Hydrogen in a hard sphere with a field gradient and a magnetic field

In atomic units and without spin, H = ½(p + A)² − 1/r + 0.004(2z² − x² − y²), with A = 0.2(−y, x, 0), in the continuum ball r < 6, with ψ = 0 at its wall. Enclose E, the lowest level with L_z = −2 and odd parity in z. Levels are counted within that sector.

Bounds are rounded outwards (lower ones and floors down, upper ones up). Gaps come from the printed numbers.

Split off U = 0.004(2z² − x² − y²) + 0.02(x² + y²), which is at least −0.144 in the ball. The rest, including 0.2L_z, separates, and local energies bound its first levels:
level | orbital | at least | with U = −0.144
1 | 4f | 0.0215 | −0.1225
2 | 6h | 0.5829 | 0.4389
3 | 5f | 0.7933 | 0.6493
4 | 8k | 1.2669 | 1.1229

Try f = r³(6 − r)Y(3, −2), where Y(ℓ, m) are normalized spherical harmonics with Condon–Shortley signs.
  (2z² − x² − y²)Y(3, −2) = r²[(2√11/11)Y(5, −2)], and ⟨r²⟩ = 270/13.
  (x² + y²)Y(3, −2) = r²[(2/3)Y(3, −2) − (2√11/33)Y(5, −2)], and ⟨r²⟩ = 270/13.
With ⟨½p²⟩ = 55/72 and ⟨1/r⟩ = 11/48, E ≤ 55/72 − 11/48 − 0.4 + 18/65 ≤ 0.4117, and the variance is 0.3862. Temple's bound E ≥ ⟨H⟩ − variance/(ρ − ⟨H⟩) needs a floor ρ under level 2 but above ⟨H⟩, and 0.4389 is one.

To raise it, replace U by sU − 0.144(1 − s), so that every level rises with s. A floor ρ for one level then stays valid at larger s. There, each negative root of (H − ρ)v = μ(H − ρ)²v in a basis gives a floor ρ + 1/μ for one of the levels below (Lehmann). With 56 polynomials, and each s chosen beforehand from their Ritz values:
s | floor used | new floors, from level 1 | seconds, given the matrices
1 | 1.1229 for level 4 | 0.2342, 0.8217, 0.9851 | 0.004
With ρ = 0.8217 as the floor for level 2, the single function f gives about 0.41165 − 0.3862/0.4101, so E ≥ −0.54. Four orthogonal functions, each normalized, do better:
function | row of H | row of H² | coefficient
r³(6 − r)Y(3, −2) | 0.4116, 0.4438, −0.0349, 0 | 0.55565, 1.61581, −0.06402, −0.04665 | 50
r³(6 − r)(r − 9/2)Y(3, −2) | 0.4438, 1.4349, −0.0181, −0.0275 | 1.61581, 5.62513, −0.09025, −0.16231 | −13
r⁵(6 − r)Y(5, −2) | −0.0349, −0.0181, 1.1514, 0.7816 | −0.06402, −0.09025, 2.78840, 6.29523 | 3
r⁵(6 − r)(r − 39/8)Y(5, −2) | 0, −0.0275, 0.7816, 2.8270 | −0.04665, −0.16231, 6.29523, 20.56118 | −1
That mixture has ⟨H⟩ ≈ 693.2849/2679 ≈ 0.2588, ⟨H²⟩ ≈ 235.38281/2679 ≈ 0.08786 and variance 0.0209, so 0.221 ≤ E ≤ 0.259.

Lehmann's lower bound is Temple's for the best mixture. Here it and Ritz's upper bound use polynomials in r, x, y and z that vanish at the wall, and Δ ≈ 0.588 is the distance to level 2.
degree | functions | Lehmann from 0.4389 | Lehmann from 0.8217 | Ritz | gap/Δ | seconds, given the matrices
4 | 1 | −14 | −0.54 | 0.42 | 1.6 | 0.004
5 | 2 | 0.147 | 0.221 | 0.247 | 0.044 | 0.004
6 | 4 | 0.2307 | 0.2337 | 0.2349 | 0.0020 | 0.004
7 | 6 | 0.2323 | 0.23377 | 0.23431 | 9.2e-4 | 0.003
8 | 9 | 0.234135 | 0.234183 | 0.234203 | 3.4e-5 | 0.003
10 | 16 | 0.23420013 | 0.23420054 | 0.23420074 | 3.4e-7 | 0.004

The best function has ⟨2z² − x² − y²⟩ ≈ 0.913 (f has 0) and ⟨x² + y²⟩ ≈ 9.97 (f has 13.8), and its largest weights are 0.9979 on Y(3, −2), 0.0020 on Y(5, −2) and 1.6e-6 on Y(7, −2) (uncertified).

Scaling the applied fields:
factor | steps in s | level 2's floor before | after | lower | upper
0.1 | 0 | 0.9285 | 0.9285 | 0.383711 | 0.383712
0.3 | 1 | 0.8197 | 0.8900 | 0.321395 | 0.321396
0.7 | 1 | 0.6021 | 0.8047 | 0.248443 | 0.248444
1 | 1 | 0.4389 | 0.8217 | 0.234200 | 0.234201
1.3 | 2 | 0.2757 | 0.8427 | 0.247379 | 0.247380